Quantum Max Cut on a graph with 7 vertices and 12 edges

On 7 qubits, hᵢⱼ = (1 − SWAPᵢⱼ)/2 projects on a singlet. Bound the top eigenvalue λ of Σ hᵢⱼ over the 12 edges 1–2, 1–5, 2–3, 2–4, 2–6, 2–7, 3–4, 3–5, 4–5, 5–6, 5–7, 6–7.

Bounds are rounded outwards (lower ones down, upper ones up). Percentages come from the printed bounds, and the share of λ that the matching achieves is rounded down.

Any state's score bounds λ from below. A maximum cut, {1,3,4,6,7} | {2,5}, misses 3–4, 6–7, and scores 10/2 as a product state. Singlets on the matching 2–7, 3–4, 5–6 leave 1/4 on the other edges, and score 3 + 9/4 = 5.25.

From above, a star of d edges has Σh ≤ (d+1)/2, so the positive parts of 2⟨h⟩ − 1 form a fractional matching. Its dual, yᵢ + yⱼ ≥ 1 with y = 1/2 on every vertex, gives λ ≤ (12 + 3.5)/2 = 7.75.

Squares of Hermitian operators are nonnegative, and expand by h² = h and {hᵢⱼ, hᵢₖ} = (hᵢⱼ + hᵢₖ − hⱼₖ)/2. Images are under the 16 symmetries generated by (6 7), (3 4), (3 6)(4 7) and (2 5).
  (7 − 4h₁₂ − 2(h₂₃ + h₂₄ + h₂₆ + h₂₇))² = 49 − 24h₁₂ − 14(h₂₃ + h₂₄ + h₂₆ + h₂₇) − 4(h₁₃ + h₁₄ + h₁₆ + h₁₇) − 2(h₃₄ + h₃₆ + h₃₇ + h₄₆ + h₄₇ + h₆₇), weight 3, 2 images
  (3 − 2(h₂₃ + h₂₄ + h₃₄))² = 9 − 6(h₂₃ + h₂₄ + h₃₄), weight 5, 4 images
The weighted sum is ≥ 0, with constant 2×3×49 + 4×5×9 = 474. Dropping non-edges, each coefficient of −h should reach 72:
  1–2, 1–5: 3×24 = 72
  8 edges like 2–3: 3×14 + 5×6 = 72
  3–4, 6–7: 2×3×2 + 2×5×6 = 72
So λ ≤ 474/72 < 6.5834.

Diagonalization certifies 5.99999 ≤ λ ≤ 6.00001. Measured from the lower end, the stars are 29% off and these squares 9.7%. At level k of a hierarchy, a semidefinite program finds the best sum of squares of degree-k polynomials in Paulis or swaps:
  Pauli level 1 (6 moments): λ ≤ 9.0001, 50% off
  swap level 1 (22 moments): λ ≤ 6.1298, 2.2% off
  Pauli level 2 (22 moments): λ ≤ 6.0851, 1.4% off
  swap level 2 (36 moments, 0.2 s): λ ≤ 6.00001, <0.001% off

Uncertified ⟨h⟩ at swap level 1 (in brackets, one of several top eigenstates, symmetrized), for one edge of each symmetry class: 0.67 (0.67) on 1–2, 0.50 (0.46) on 2–3, 0.40 (0.50) on 3–4.

Total spin 7/2 scores 0. For each lower total spin S, the top eigenvalue, and its bound from swap level 1 with ⟨hS²⟩ = S(S+1)⟨h⟩ imposed:
  S = 5/2, irrep [6,1], dimension 7 − 1 = 6: 3.5; bound 3.501
  S = 3/2, irrep [5,2], dimension 21 − 7 = 14: 6; bound 6.001
  S = 1/2, irrep [4,3], dimension 35 − 21 = 14: 6; bound 6.001
Only S = 1/2 and 3/2 have bounds reaching λ.

By the printed squares alone, the matching achieves 5.25/6.5834 ≥ 79.7% of λ.